Density-matrix bounds for AsH₂⁻ as the As–H1 bond stretches, (8e, 6o)

The model geometry is C2v, with these bond lengths in Å: each As–H 1.55. Angle: H1–As–H2 90°. From there As–H1 is set to r = 1.3, 1.55, 1.9, 2.2, 2.6, 3.1 and 3.9 Å, the pieces moving rigidly. At each point H is the Coulomb Hamiltonian of 8 electrons in the 6 natural orbitals of a ¹A′ CASSCF/cc-pVTZ solution, with 14 inner orbitals (10 a′, 4 a″) kept full. This finite model is defined by its integrals in double precision, and its lower bounds say nothing about the continuum.

Orbitals at 1.55 Å (Cs labels; main atomic weights):
1 (a″): As 4pπ
2 (a′): on As; As 4s 84%, H 1s 10%
3 (a′): σ(As–H); As 4p 58%, H 1s 41%
4 (a′): σ(As–H); H 1s 57%, As 4p 42%
5 (a′): σ*(As–H); As 4p 56%, H 1s 43%
6 (a′): σ*(As–H); H 1s 45%, As 4p 37%

E(r) is H's lowest singlet eigenvalue, in millihartree (mEh) from −2235.383 hartree. The correlation energy will mean its depth below the restricted Hartree–Fock solution of H that is reached from Φ, the closed-shell determinant of these orbitals with most weight in that state. How do the lower bounds hold up along this path, and do MP2 or coupled cluster fall below them?

Energy bounds are rounded outwards (lower ones down, upper ones up), and MP2, CCSD and CCSD(T) energies towards E. The bounds' gaps, and the percentages that follow, come from the printed numbers.

⟨H⟩ is linear in the one- and two-electron density matrices (the moments), so its minimum under conditions that every state obeys is a lower bound, here certified in interval arithmetic. The minimizing moments are called the optimum. With annihilators a, occupations n = a†a and their total N, ⟨B†B⟩ ≥ 0 for any linear combination B of monomials aa (D), a†a† (Q) or a†a (G). For aaa (T1) or a†aa (T2), the three-electron terms cancel in ⟨B†B + BB†⟩ ≥ 0. The moments are spin-invariant, and obey the sum rules ⟨X(N − 8)⟩ = ⟨XS_z⟩ = 0 for X = 1 or a†a.

Full CI gives the trial state Ψ (¹A′), which is numerically exact, so the gaps below are the lower bounds' own slack.
r | natural occupations | weight of Φ | correlation energy | E ≤
1.3 Å | 2.00 2.00 1.98 1.97 0.03 0.02 | 0.98 | 30.3 | −5.964
1.55 Å | 2.00 2.00 1.97 1.97 0.03 0.03 | 0.97 | 34.2 | −34.576
1.9 Å | 2.00 2.00 1.97 1.94 0.07 0.03 | 0.95 | 42.1 | −17.776
2.2 Å | 2.00 2.00 1.97 1.89 0.11 0.03 | 0.93 | 50.3 | 5.825
2.6 Å | 2.00 2.00 1.97 1.81 0.19 0.03 | 0.89 | 62.4 | 32.411
3.1 Å | 2.00 2.00 1.97 1.66 0.34 0.03 | 0.82 | 80.9 | 54.084
3.9 Å | 2.00 2.00 1.97 1.36 0.64 0.03 | 0.67 | 117 | 68.793

Lower bounds, with each gap as a share of the correlation energy:
r | DQ | DQG | DQG+T1 | DQG+T1+T2
1.3 Å | −21.24 (50%) | −6.945 (3.2%) | −6.433 (1.5%) | −5.968 (0.013%)
1.55 Å | −46.04 (34%) | −35.515 (2.7%) | −35.021 (1.3%) | −34.579 (0.0088%)
1.9 Å | −32.34 (35%) | −19.033 (3.0%) | −18.342 (1.3%) | −17.781 (0.012%)
2.2 Å | −9.05 (30%) | 4.318 (3.0%) | 5.174 (1.3%) | 5.819 (0.012%)
2.6 Å | 17.20 (24%) | 30.701 (2.7%) | 31.705 (1.1%) | 32.402 (0.014%)
3.1 Å | 37.81 (20%) | 52.263 (2.3%) | 53.323 (0.94%) | 54.075 (0.011%)
3.9 Å | 50.54 (16%) | 67.158 (1.4%) | 68.077 (0.61%) | 68.786 (0.0060%)
mean seconds | 0.05 | 0.1 | 0.2 | 0.8

Next is the DQG optimum, uncertified. An eigenvalue is the least value of a condition's mean square over B with coefficients of norm 1 (– if above −10⁻⁵).
r | DQG gap | largest difference from Ψ's occupations | T1 eigenvalue | T2 eigenvalue | gap closed by T1
1.3 Å | 0.981 | 0.0015 | −0.0010 | −0.0021 | 52%
1.55 Å | 0.939 | 0.0021 | −0.00098 | −0.0023 | 53%
1.9 Å | 1.257 | 0.0029 | −0.0015 | −0.0033 | 55%
2.2 Å | 1.507 | 0.0035 | −0.0021 | −0.0045 | 57%
2.6 Å | 1.710 | 0.0036 | −0.0030 | −0.0060 | 59%
3.1 Å | 1.821 | 0.0024 | −0.0039 | −0.0075 | 58%
3.9 Å | 1.635 | 0.0095 | −0.0044 | −0.0079 | 56%

At 1.55 Å, Ψ has the leading weights |222200⟩ 0.969, |221111⟩ 0.012, |222020⟩ 0.0060 (digits are occupations of that point's natural orbitals, in order). The DQG optimum violates T1, for example on orbitals 3, 4 [σ(As–H)] and 6 [σ*(As–H)]. Take B₁ = a₆↑a₄↓a₄↑ and B₂ = a₆↑a₃↓a₃↑ (braces are anticommutators).
rounded mean of | Ψ | DQG
{B₁†, B₁} = n₄↑n₄↓n₆↑ + (1−n₄↑)(1−n₄↓)(1−n₆↑) = 1 − n₄↑ − n₄↓ − n₆↑ + n₄↑n₄↓ + n₄↑n₆↑ + n₄↓n₆↑ | 0.00985 | 0.01092
{B₂†, B₂} = n₃↑n₃↓n₆↑ + (1−n₃↑)(1−n₃↓)(1−n₆↑) | 0.00704 | 0.00435
{B₁†, B₂} = [n₆↑ + (1−n₆↑)]a†₄↑a†₄↓a₃↓a₃↑ = a†₄↑a†₄↓a₃↓a₃↑ | 0.00762 | 0.00752
In the last column the cross term's size exceeds the Cauchy–Schwarz limit √(0.01092×0.00435) = 0.00689. For B = B₁ − 2B₂, ⟨B†B + BB†⟩ = 0.01092 + 4×0.00435 − 4×0.00752 = −0.00176, against 0.00753 in Ψ. Alone, this 2×2 block gives E ≥ −35.469, closing 4.9% of the gap.

That optimum also violates T2, for example on orbitals 3, 4 [σ(As–H)] and 5, 6 [σ*(As–H)]. Take B₁ = a†₅↓a₆↑a₄↓ and B₂ = a†₆↓a₆↑a₃↓.
rounded mean of | Ψ | DQG
{B₁†, B₁} = n₄↓(1−n₅↓)n₆↑ + (1−n₄↓)n₅↓(1−n₆↑) = n₅↓ − n₄↓n₅↓ + n₄↓n₆↑ − n₅↓n₆↑ | 0.0099 | 0.0107
{B₂†, B₂} = n₃↓n₆↑(1−n₆↓) + (1−n₃↓)(1−n₆↑)n₆↓ | 0.0060 | 0.0043
{B₁†, B₂} = −[n₆↑ + (1−n₆↑)]a†₄↓a†₆↓a₅↓a₃↓ = −a†₄↓a†₆↓a₅↓a₃↓ | 0.0073 | 0.0075
In the last column the cross term's size exceeds the Cauchy–Schwarz limit √(0.0107×0.0043) = 0.0068. For B = B₁ − 2B₂, ⟨B†B + BB†⟩ = 0.0107 + 4×0.0043 − 4×0.0075 = −0.0021, against 0.0047 in Ψ. Alone, this 2×2 block gives E ≥ −35.472, closing 4.6% of the gap.

At 3.1 Å, where the DQG gap is largest in mEh, Ψ has the leading weights |222200⟩ 0.816, |222020⟩ 0.166, |220202⟩ 0.012. The DQG optimum violates T1, for example on orbitals 2 [As 4s], 3 [σ(As–H2)] and 6 [σ*(As–H2)]. Take B₁ = a₆↑a₃↓a₃↑ and B₂ = a₆↑a₃↑a₂↓.
rounded mean of | Ψ | DQG
{B₁†, B₁} = n₃↑n₃↓n₆↑ + (1−n₃↑)(1−n₃↓)(1−n₆↑) = 1 − n₃↑ − n₃↓ − n₆↑ + n₃↑n₃↓ + n₃↑n₆↑ + n₃↓n₆↑ | 0.0011 | 0.0006
{B₂†, B₂} = n₂↓n₃↑n₆↑ + (1−n₂↓)(1−n₃↑)(1−n₆↑) | 0.0005 | −0.0001
{B₁†, B₂} = −[n₃↑n₆↑ − (1−n₃↑)(1−n₆↑)]a†₃↓a₂↓ = (1 − n₃↑ − n₆↑)a†₃↓a₂↓ | 0.0002 | 0.0006
The last column's −0.0001 for B₂ is already impossible, and the cross term makes it worse. For B = B₁ − B₂, ⟨B†B + BB†⟩ = 0.0006 − 0.0001 − 2×0.0006 = −0.0007, against 0.0012 in Ψ. Alone, this 2×2 block gives E ≥ 52.341, closing 4.3% of the gap.

That optimum also violates T2, for example on orbitals 3 [σ(As–H2)], 5 [σ*(As–H1)] and 6 [σ*(As–H2)]. Take B₁ = a†₅↓a₆↑a₃↑ and B₂ = a†₃↓a₅↑a₃↑.
rounded mean of | Ψ | DQG
{B₁†, B₁} = n₃↑(1−n₅↓)n₆↑ + (1−n₃↑)n₅↓(1−n₆↑) = n₅↓ − n₃↑n₅↓ + n₃↑n₆↑ − n₅↓n₆↑ | 0.0006 | −0.0001
{B₂†, B₂} = n₃↑(1−n₃↓)n₅↑ + (1−n₃↑)n₃↓(1−n₅↑) | 0.0003 | −0.0001
{B₁†, B₂} = [n₃↑ + (1−n₃↑)]a†₃↓a†₆↑a₅↓a₅↑ = a†₃↓a†₆↑a₅↓a₅↑ | 0.0000 | −0.0011
The last column's −0.0001 for B₁ is already impossible, and the cross term makes it worse. For B = B₁ + B₂, ⟨B†B + BB†⟩ = −0.0001 − 0.0001 − 2×0.0011 = −0.0024, against 0.0009 in Ψ. Alone, this 2×2 block gives E ≥ 52.275, closing 0.7% of the gap.

At 3.9 Å, Ψ has the leading weights |222200⟩ 0.668, |222020⟩ 0.315, |220202⟩ 0.010. The DQG optimum violates T2, for example on orbitals 3 [σ(As–H2)], 4 [σ(As–H1)], 5 [σ*(As–H1)] and 6 [σ*(As–H2)]. Take B₁ = a†₃↑a₆↑a₄↑ and B₂ = a†₆↓a₆↑a₅↓.
rounded mean of | Ψ | DQG
{B₁†, B₁} = (1−n₃↑)n₄↑n₆↑ + n₃↑(1−n₄↑)(1−n₆↑) = n₃↑ − n₃↑n₄↑ − n₃↑n₆↑ + n₄↑n₆↑ | 0.3252 | 0.3239
{B₂†, B₂} = n₅↓n₆↑(1−n₆↓) + (1−n₅↓)(1−n₆↑)n₆↓ | 0.0015 | 0.0002
{B₁†, B₂} = [n₆↑ + (1−n₆↑)]a†₄↑a†₆↓a₅↓a₃↑ = a†₄↑a†₆↓a₅↓a₃↑ | 0.0092 | 0.0205
In the last column the cross term's size exceeds the Cauchy–Schwarz limit √(0.3239×0.0002) = 0.0080. For B = B₁ − 11B₂, ⟨B†B + BB†⟩ = 0.3239 + 121×0.0002 − 22×0.0205 = −0.1029, against 0.3043 in Ψ. Alone, this 2×2 block, the better of two tried, gives E ≥ 67.229, closing 4.3% of the gap.

MP2, CCSD (iterated from the CISD amplitudes) and CCSD(T) are floating-point values for the same H, on the restricted Hartree–Fock solution that Φ relaxes to. A value below a lower bound is marked with the first rung that shows it. A ? means that the printed bounds do not decide. Unmarked values lie above E.
r | HOMO–LUMO gap (hartree) | MP2 | CCSD | CCSD(T)
1.3 Å | 0.63 | 3.9 | −5.914 | −5.950
1.55 Å | 0.60 | −22.8 | −34.529 | −34.563
1.9 Å | 0.50 | −1.9 | −17.726 | −17.765
2.2 Å | 0.42 | 26.1 | 5.882 | 5.832
2.6 Å | 0.36 | 59.2 | 32.478 | 32.405 ?
3.1 Å | 0.31 | 90.2 | 54.166 | 54.028 < DQG+T1+T2
3.9 Å | 0.20 | 119.5 | 68.856 | 68.47 < DQG+T1+T2
CCSD(T) is below this H's exact energy at 3.1 Å and 3.9 Å, at 3.9 Å by at least 68.786 − 68.47 = 0.316 mEh (0.27% of the correlation energy).

One point's lower bound and another's upper bound enclose E(3.9 Å) − E(1.55 Å), which the trial energies put at 103.369.
conditions | at least | at most | width over that
DQG | 67.158 − (−34.576) = 101.734 | 68.793 − (−35.515) = 104.308 | 2.5%
DQG+T1 | 68.077 − (−34.576) = 102.653 | 68.793 − (−35.021) = 103.814 | 1.1%
DQG+T1+T2 | 68.786 − (−34.576) = 103.362 | 68.793 − (−34.579) = 103.372 | 0.0097%
DQ proves that 1.55 Å is the lowest of these points in this orbital space.